A Delsarte–Yudin test of the axes through the tensor product of simplices with 3 and 4 vertices as a ground state of 1/r⁴ on ℝP⁵

N = 12 undirected axes in ℝ⁶ act as classical particles. Two at an angle θ have the distance r = sin θ. The energy E sums 1/r⁴ over all 66 pairs, and E₀ is its minimum. The candidate is the axes through the tensor products of unit vectors to the vertices of regular simplices of 3 and 4 points.

Bounds are rounded outwards (lower ones down, upper ones up). Unlike other decimals, differences from a bound (also as percentages) use its printed value.

Inner products multiply. Changing a factor contributes −1/2 and −1/3 respectively, in 2 and 3 ways. For axes these inner products are squared.

With t = cos²θ, a pair has f(t) = 1/(1 − t)². The zonal polynomials of ℝP⁵ are P₁ = (6t − 1)/5, P₂ = (80t² − 48t + 3)/35, P₃ = (112t³ − 120t² + 30t − 1)/21, P₄ = (2304t⁴ − 3584t³ + 1680t² − 240t + 5)/165, P₅ = (5632t⁵ − 11520t⁴ + 8064t³ − 2240t² + 210t − 3)/143, … Decimals are calculated from unrounded values, and then rounded.
t | partners n | f | P₁ | P₂ | P₃ | P₄ | P₅
1/36 | 6 | 1296/1225 | −1/6 | 4/81 | −107/8748 | −65/24057 | 75052/8444007
1/9 | 3 | 81/64 | −1/15 | −109/2835 | 733/15309 | −4003/120285 | 0.014547
1/4 | 2 | 16/9 | 1/10 | −4/35 | 1/28 | 1/55 | −4/143
So E/N = ½ Σ n f = 9666851/1411200. The candidate's structure factors S_k = 1 + Σ n P_k are S₁ = 0, S₂ = 20/21, S₃ = 1942/1701, S₄ = 820/891, S₅ = 8348/8019, so it's a 1-design. Any configuration's S_k are sums of squares, and for h = Σ c_k P_k,
2E/N = 12c₀ − h(1) + Σ n (f − h) + Σ_(k≥1) c_k S_k.
A bound needs h ≤ f and c₁, c₂, … ≥ 0.

Interpolating f at its own 1/36, 1/36, 1/9, 1/9, 1/4, 1/4 gives Newton coefficients 1296/1225, 93312/42875, 649539/171500, 5.7672, 10.07, 711747/42875, and h = 1.8791 + 7.2737 P₁ + 9.6376 P₂ + 6.681 P₃ + 2.5254 P₄ + 0.4215 P₅. It proves E₀/N ≥ −2.935, and misses the candidate by (c₂S₂ + c₃S₃ + c₄S₄ + c₅S₅)/2 ≈ 9.8.

With S₁ = 0 the 11 partners have the mean t = 1/11, so Jensen's inequality suggests a tangent there. At t = 1/11, f = 121/100 and f′ = 1331/500, so the tangent is h = 847/600 + (1331/600) P₁. The slack f − h = (121/500)(t − 1/11)²(16 − 11t)/(1 − t)² is nonnegative on [0, 1). Hence E₀/N ≥ (12c₀ − h(1))/2 = (12 × 847/600 − 363/100)/2, and
6.655 ≤ E₀/N ≤ 6.851.

These bounds differ by 0.196, which is 2.9% of the upper bound. Of the slack, 24.6% comes from t = 1/36, 1.4% from t = 1/9 and 74.0% from t = 1/4. The candidate is not a ground state: numerical descent reaches a verified E/N ≤ 6.673, which is below the candidate's E/N by 0.177, or 90% of the gap. So 6.655 ≤ E₀/N ≤ 6.673.